Making a bootstrap see the offset charge of a loop of three Josephson junctions

Superconducting islands 1 and 2 and the ground, 0, are joined by the junctions 1–0 (area 2), 1–2 and 2–0. A junction of the default area, 1, has capacitance C and Josephson energy 0.5, in units of e²/2C. A further capacitance C joins each of 1–0 and 2–0. H = 4(n − g)ᵀc⁻¹(n − g) + V, where c is the capacitance matrix in units of C, nⱼ = −i ∂/∂φⱼ counts Cooper pairs, with no cut-off, the offset charges are g = (0.5, 0.75), and
  V = −cos φ₁ − 0.5 cos φ₂ − 0.5 cos(φ₁ − φ₂).
Bound the ground energy E₀.

Bounds, including those on the charging energy, ε and the shift, are rounded outwards (lower ones down, upper ones up). Gaps and percentages come from the printed numbers.

Here c = [4, −1; −1, 3], so the charging energy at g = 0 is (12n₁² + 8n₁n₂ + 16n₂²)/11. With the offsets it is (12n₁² + 8n₁n₂ + 16n₂² − 18n₁ − 28n₂ + 15)/11. With uⱼ = exp(iφⱼ), n − g has the same commutators as n, so squares alone can't prove more than the ground energy at g = 0. But charges are integers, which makes each of these products P nonnegative:
  n₁(n₁ − 1), n₂(n₂ − 1), (n₁ + n₂ − 1)(n₁ + n₂ − 2), (n₁ − n₂)(n₁ − n₂ + 1)

Subtracting
  0.2n₂(n₂ − 1)
leaves the charging energy (60n₁² + 40n₁n₂ + 69n₂² − 90n₁ − 129n₂ + 75)/55, which is at least 0.0352 for all real n. Its offset can only raise the energy, so E₀ ≥ 0.0352 + min ε, where ε is the local energy of any exp F under (60n₁² + 40n₁n₂ + 69n₂²)/55 + V. Take
  F = 0.5 cos φ₁ + 0.3 cos φ₂ + 0.2 cos(φ₁ − φ₂)
  ∂₁F = −0.5 sin φ₁ − 0.2 sin(φ₁ − φ₂)
  ∂₂F = −0.3 sin φ₂ + 0.2 sin(φ₁ − φ₂)
  ε = (−2477 − 5588 cos φ₁ − 2160 cos φ₂ + 1500 cos 2φ₁ + 600 cos(φ₁ + φ₂) − 2540 cos(φ₁ − φ₂) + 621 cos 2φ₂ + 800 cos(2φ₁ − φ₂) + 588 cos(φ₁ − 2φ₂) + 356 cos(2φ₁ − 2φ₂))/11000
A sum of squares proves ε ≥ −0.85, so E₀ ≥ −0.8148. With more harmonics,
  F = 0.66 cos φ₁ + 0.37 cos φ₂ − 0.04 cos 2φ₁ + 0.21 cos(φ₁ − φ₂) − 0.02 cos 2φ₂
  ε = (−400014 − 320786 cos φ₁ − 129856 cos φ₂ + 69360 cos 2φ₁ + 119352 cos(φ₁ + φ₂) − 273880 cos(φ₁ − φ₂) − 15939 cos 2φ₂ − 63360 cos 3φ₁ − 11840 cos(2φ₁ + φ₂) + 122720 cos(2φ₁ − φ₂) − 10560 cos(φ₁ + 2φ₂) + 86706 cos(φ₁ − 2φ₂) − 20424 cos 3φ₂ + 3840 cos 4φ₁ − 13440 cos(3φ₁ − φ₂) + 1280 cos(2φ₁ + 2φ₂) + 37969 cos(2φ₁ − 2φ₂) − 8232 cos(φ₁ − 3φ₂) + 1104 cos 4φ₂)/1100000
Now ε ≥ −0.76, so E₀ ≥ −0.7248. On the charge states (−1, 1), (0, 0), (0, 1), (1, 0), (1, 1),
  H = [25/11, −0.25, −0.5, 0, 0; −0.25, 15/11, −0.25, −0.5, 0; −0.5, −0.25, 3/11, −0.25, −0.5; 0, −0.5, −0.25, 9/11, −0.25; 0, 0, −0.5, −0.25, 5/11],
and the vector (0.22, 0.31, 1, 0.48, 0.73) gives E₀ ≤ −0.39.

Level L imposes ⟨O†O⟩ ≥ 0 on products of up to L of V's exponentials, or up to L − 1 and one charge, and ⟨O†PO⟩ ≥ 0 on products of up to L − 1. The duals are checked exactly. The gap is the distance to the best upper bound, relative to the shift E₀(g) − E₀(0) ≈ 0.0589.

L | free moments | lower bound without P | with P | gap | seconds
1 | 20 | −0.801 | −0.792 | 4.1 | 0.03
2 | 98 | −0.62599 | −0.56863 | 0.34 | 0.4
3 | 248 | −0.6097 | −0.5499 | 0.024 | 8

A trial state with all |nⱼ| ≤ 15 gives E₀ ≤ −0.5485. At g = 0, the last bound without P and a similar trial state put E₀(0) in [−0.6097, −0.6074], so the shift lies in [0.0575, 0.0612]. At level 2 the heaviest term with P is about 0.47 O†PO, with P = n₁(n₁ − 1) and O ≈ 1 − 0.2u₁ − 0.1u₂ − 0.2u₁⁻¹ − 0.1u₁u₂⁻¹, rounded to tenths and without any smaller terms.

kept at level 2 (selected cases) | lower bound | part of the full gain
no P | −0.62599 | 0%
only ⟨P⟩ ≥ 0 | −0.62256 | 6.0%
only single islands' P | −0.56909 | 99.2%
only P = n₁(n₁ − 1) | −0.59923 | 46.7%
only P = n₂(n₂ − 1) | −0.59107 | 60.9%
only P = (n₁ + n₂ − 1)(n₁ + n₂ − 2) | −0.62012 | 10.2%
everything | −0.56863 | 100%

The last optimum without P has ⟨n⟩ = g, and its least ⟨P⟩ is ⟨n₂(n₂ − 1)⟩ = −0.048, which no integer charge allows.

As the first offset varies, with the products P shifted to follow it:

g₁ | E₀, from level 2 and a trial state
0 | [−0.592, −0.567]
0.2 | [−0.591, −0.565]
0.4 | [−0.575, −0.553]
0.6 | [−0.568, −0.547]
0.8 | [−0.582, −0.556]